Sums of squares for the self-dual ANNNI chain

Each site n ∈ ℤ has a spin ½, with Pauli matrices Xₙ, Yₙ, Zₙ, and

H = Σₙ [−XₙXₙ₊₁ − Zₙ − 0.25 (ZₙZₙ₊₁ + XₙXₙ₊₂)].

Bound the ground-state energy per site, e, by writing H as a constant plus squares.

Bounds are rounded outwards (lower ones down, upper ones up), but values after ≈ are rounded to the nearest. Gaps come from the printed numbers, unless stated otherwise.

Term by term, e ≥ −2.5. Anticommuting terms do better: (−X₁X₂ − Z₁)² = 2 and (−0.25Z₁Z₂ − 0.25X₁X₃)² = 0.125, so e ≥ −√2 − √0.125 ≥ −1.768.

A square A†A has a nonnegative mean, and a Pauli string's lies in [−1, 1]. Write ≃ for equality once summed over translates.
A = 8 − 5Z₂ − Z₁Z₂ − 5X₂X₃ − X₂X₄ has A†A = 116 + 10Z₁ − 80Z₂ − 16Z₁Z₂ − 80X₂X₃ + 10X₃X₄ − 16X₂X₄ ≃ 116 − 70Z₁ − 70X₁X₂ − 16Z₁Z₂ − 16X₁X₃.
The summand of H is then ≃ (1/70) A†A − 58/35 − (3/140) Z₁Z₂ − (3/140) X₁X₃, so e ≥ −58/35 − 3/140 − 3/140 = −17/10 ≈ −1.7000.

A better choice:
B = 8 − 7Z₂ − Z₃ + 3iX₁Y₂ − 4X₂X₃ − X₂X₄ has B†B = 140 − 112Z₂ − 16Z₃ − 42X₁X₂ − 64X₂X₃ + 14Z₂Z₃ + 8X₃X₄ − 16X₂X₄ + 24X₁Z₂X₃ + 2X₂Z₃X₄ + 6X₁Z₂X₄ ≃ 140 − 128Z₁ − 98X₁X₂ + 14Z₁Z₂ − 16X₁X₃ + 26X₁Z₂X₃ + 6X₁Z₂X₄.
C = 9 − 4Z₄ − 2iX₁Y₂ − 4iX₂Y₃ + 4iY₂X₃ − 6X₃X₄ − 3Z₄Z₅ − X₃X₅ has C†C = 179 − 72Z₄ + 24Z₅ − 32Z₂Z₃ − 108X₃X₄ + 12X₄X₅ − 54Z₄Z₅ − 16X₁X₃ − 18X₃X₅ − 48X₂Z₃X₄ + 8X₃Z₄X₅ − 8X₂Z₃X₅ ≃ 179 − 48Z₁ − 96X₁X₂ − 86Z₁Z₂ − 34X₁X₃ − 40X₁Z₂X₃ − 8X₁Z₂X₄.
The summand of H is then ≃ 0.0063 B†B + 0.00394 C†C − 1.58726 − 0.00448 Z₁ − 0.00436 X₁X₂ + 0.00064 Z₁Z₂ − 0.01524 X₁X₃ − 0.0062 X₁Z₂X₃ − 0.00628 X₁Z₂X₄, so e ≥ −1.62446, after subtracting the sizes of the leftover strings.

A better choice:
D = 11 − 9Z₃ − Z₄ − iX₁Y₂ + iY₁X₂ + 4iX₂Y₃ − 5X₃X₄ − X₃X₅ has D†D = 247 − 198Z₃ − 22Z₄ − 2Z₁Z₂ − 72X₂X₃ − 110X₃X₄ + 18Z₃Z₄ + 10X₄X₅ + 8Y₁Y₃ − 22X₃X₅ + 40X₂Z₃X₄ + 2X₃Z₄X₅ + 8X₂Z₃X₅ ≃ 247 − 220Z₁ − 172X₁X₂ + 16Z₁Z₂ − 22X₁X₃ + 8Y₁Y₃ + 42X₁Z₂X₃ + 8X₁Z₂X₄.
E = 10 − 4Z₄ − 4iX₁Y₂ + iY₁X₂ − 5iX₂Y₃ + 5iY₂X₃ − 7X₃X₄ − 3Z₄Z₅ − X₃X₅ has E†E = 242 − 80Z₄ + 24Z₅ − 8Z₁Z₂ − 50Z₂Z₃ − 140X₃X₄ + 14X₄X₅ − 60Z₄Z₅ − 40X₁X₃ − 10Y₁Y₃ − 20X₃X₅ − 70X₂Z₃X₄ + 8X₃Z₄X₅ − 10X₂Z₃X₅ ≃ 242 − 56Z₁ − 126X₁X₂ − 118Z₁Z₂ − 60X₁X₃ − 10Y₁Y₃ − 62X₁Z₂X₃ − 10X₁Z₂X₄.
The summand of H is then ≃ 0.00387 D†D + 0.00264 E†E − 1.59477 − 0.00076 Z₁ − 0.00172 X₁X₂ − 0.0004 Z₁Z₂ − 0.00646 X₁X₃ − 0.00456 Y₁Y₃ + 0.00114 X₁Z₂X₃ − 0.00456 X₁Z₂X₄, so e ≥ −1.61437, after subtracting the sizes of the leftover strings.

Matrix-product states of bond dimension χ give e ≤ −1.543 (χ = 2) and −1.544 (χ = 4 to 32). From its unrounded means, the best has ⟨D†D⟩ = 4.6 and ⟨E†E⟩ = 14.5. With their weights these contribute 0.018 + 0.038 = 0.056 to its excess of about 0.070 over −1.61437, and the leftover strings the rest. The best product state found has −1.5000, which puts the correlation energy at about 0.0440. Gaps to −1.544 below are fractions of that.

A semidefinite program finds the best squares built from all strings, of limited length, in a window of sites, with leftover terms of H bounded by their size:

most factors | most sites spanned | window | strings | e ≥ | gap | time
1 | 1 | 4 | 13 | −1.763 | 498% | 0.02 s
1 | 1 | 12 | 37 | −1.737 | 439% | 0.03 s
2 | 2 | 4 | 40 | −1.610 | 150% | 0.03 s
2 | 2 | 10 | 112 | −1.566 | 50% | 0.1 s
2 | 3 | 6 | 100 | −1.573 | 66% | 0.1 s
3 | 3 | 4 | 112 | −1.610 | 150% | 0.08 s
3 | 3 | 6 | 208 | −1.573 | 66% | 0.6 s
2 | 3 | 10 | 184 | −1.559 | 34% | 0.6 s
3 | 3 | 8 | 304 | −1.560 | 36% | 4 s
3 | 4 | 6 | 397 | −1.573 | 66% | 2 s

So −1.559 ≤ e ≤ −1.544. The lower bound comes from the row (2, 3, 10), by a separate certificate that is not printed. The row (2, 3, 10) falls from −1.559 to −1.561 when the squares may not use XₙXₙ₊₂ anywhere, −1.561 without XₙXₙ₊₁, −1.560 without Zₙ, −1.560 without XₙYₙ₊₁, −1.560 without YₙXₙ₊₁ and −1.560 without YₙYₙ₊₁. Dropping the identity or ZₙZₙ₊₁ alone widens its unrounded gap by under 6%. Other strings, which it uses no more than these, were not tested.

uncertified mean | best row's optimum | trial state
XₙXₙ₊₁ | 0.649 | 0.636
Zₙ | 0.630 | 0.636
ZₙZₙ₊₁ | 0.546 | 0.545
XₙXₙ₊₂ | 0.571 | 0.546
YₙYₙ₊₂ | −0.059 | −0.052
XₙZₙ₊₁Xₙ₊₂ | 0.230 | 0.212
XₙZₙ₊₁Xₙ₊₃ | 0.241 | 0.208